Weighted Anderson clusters for a spin-½ Heisenberg strip with three sites, two pentagons and one hexagon per cell

Each cell n ∈ ℤ has spins aₙ, bₙ and cₙ of length ½ (ħ = 1), and

H = Σₙ [0.25 (aₙ·bₙ + bₙ·cₙ₊₁ + cₙ·aₙ₊₂) + aₙ·cₙ + aₙ·bₙ₊₁].

Bound the ground-state energy per cell, e, by sharing each coupling among its copies in a finite cluster, equally and then optimally.

Gaps come from the printed, rounded bounds.

If the translates of K add up to H, then e is at least K's lowest level. All bounds are verified and rounded outwards. On the consecutive sites c₁, a₂, b₂, c₂, a₃, b₃, c₃ (written c₁…c₃), equal shares give

K = (1/8) (a₂·b₂ + a₃·b₃) + (1/2) (a₂·c₂ + a₃·c₃) + a₂·b₃ + (1/4) (b₂·c₃ + c₁·a₃).

The sectors of K begin at −1.3112 for total spin ½ (14 multiplets), −1.224 for 3/2 (14), −0.559 for 5/2 (6) and 0.6875 for 7/2 (1). So e ≥ −1.312.

The lowest multiplet has ⟨a₂·b₂⟩ = −0.031 and ⟨a₃·b₃⟩ = −0.021; ⟨a₂·c₂⟩ = −0.25 and ⟨a₃·c₃⟩ = −0.50. To first order, moving part of a positive coupling to a copy with a higher mean raises the level, though the joint optimum need not follow this for every copy. Optimizing and rounding gives

K = 0.15 a₂·b₂ + 0.1 a₃·b₃ + 0.65 a₂·c₂ + 0.35 a₃·c₃ + a₂·b₃ + 0.25 b₂·c₃ + 0.25 c₁·a₃.

The sectors of K begin at −1.291 for total spin ½, −1.169 for 3/2, −0.644 for 5/2 and 0.6875 for 7/2. So e ≥ −1.291.

Matrix-product states of bond dimension χ give e ≤ −0.833 (χ = 2), −1.022 (χ = 4), −1.034 (χ = 8), −1.041 (χ = 16) and −1.043 (χ = 32 to 48). For 10 of the 22 clusters tried, picked by their results, the table has the lower bound with equal shares, that level's total spin, and the bound with optimized shares. A gap is the distance to −1.043 as a fraction of |e| ≈ 1.043.

cluster | spins | states | equal shares | total spin | gap | optimized | gap | time
c₁…c₃ | 7 | 128 | −1.312 | ½ | 26% | −1.291 | 24% | 0.03 s
a₁…b₃ | 8 | 256 | −1.292 | 0 | 24% | −1.291 | 24% | 0.08 s
a₁…c₃ | 9 | 512 | −1.223 | ½ | 17% | −1.099 | 5.4% | 0.1 s
a₁…a₄ | 10 | 1024 | −1.232 | 1 | 18% | −1.099 | 5.4% | 0.3 s
b₁…b₄ | 10 | 1024 | −1.188 | 0 | 14% | −1.160 | 11% | 0.2 s
c₁…c₄ | 10 | 1024 | −1.209 | 1 | 16% | −1.083 | 3.8% | 0.2 s
a₁…b₄ | 11 | 2048 | −1.146 | ½ | 9.9% | −1.061 | 1.7% | 0.4 s
a₁…c₄ | 12 | 4096 | −1.155 | 0 | 11% | −1.059 | 1.5% | 0.8 s
c₁…c₅ | 13 | 8192 | −1.161 | ½ | 11% | −1.059 | 1.5% | 1 s
a₁…b₅ | 14 | 16384 | −1.125 | 0 | 7.9% | −1.055 | 1.2% | 2 s

So −1.055 ≤ e ≤ −1.043. The lower bound comes from the row a₁…b₅, by a separate certificate that is not printed. Optimized, a₁…c₃ already beats the −1.125 of 14 spins with equal shares. On a₁…b₄ optimizing gains 0.085. With the rest kept equal, reweighting aₙ·bₙ, bₙ·cₙ₊₁ and cₙ·aₙ₊₂ alone recovers 50% of the unrounded gain; aₙ·cₙ and aₙ·bₙ₊₁ alone, 14% (separate gains need not add up).

On a₁…b₅, the rounded shares below, listed from left to right, prove e ≥ −1.056. This cluster's −1.055 in the table above uses the shares before rounding. At the optimum, some state of the lowest level gives all copies of a term one mean. The means are uncertified.

term | copies' means at equal shares | new shares | common mean at the optimum | trial state
aₙ·bₙ | −0.02, −0.07, −0.03, −0.09, −0.36 | 0.03, 0.09, 0.08, 0.05, 0 | −0.065 | −0.048
aₙ·cₙ | −0.58, −0.38, −0.37, −0.51 | 0.21, 0.31, 0.24, 0.24 | −0.495 | −0.505
aₙ·bₙ₊₁ | −0.40, −0.58, −0.61, −0.47 | 0.27, 0.37, 0.19, 0.17 | −0.479 | −0.477
bₙ·cₙ₊₁ | −0.60, −0.33, −0.11 | 0.02, 0.1, 0.13 | −0.282 | −0.256
cₙ·aₙ₊₂ | 0.05, −0.04, −0.42 | 0.12, 0.13, 0 | 0.027 | 0.058

Periodic rings have the uncertified energies per cell −1.0237 for 3 cells (above [−1.055, −1.043]), −1.0522 for 4 (inside) and −1.0441 for 5 (inside).

With coupling J on aₙ·bₙ, bₙ·cₙ₊₁ and cₙ·aₙ₊₂, the cluster c₁…c₃ has these rounded best shares. The upper bounds use χ ≤ 16.

J | equal-share bound | shares of aₙ·bₙ | aₙ·cₙ | e ≥ | e ≤
0.125 | −1.214 | 0.1, 0.025 | 0.8, 0.2 | −1.138 | −1.016
0.375 | −1.459 | 0.2, 0.175 | 0.55, 0.45 | −1.456 | −1.073
0.5 | −1.629 | 0.255, 0.245 | 0.485, 0.515 | −1.629 | −1.117
0.75 | −1.997 | 0.4, 0.35 | 0.4, 0.6 | −1.990 | −1.238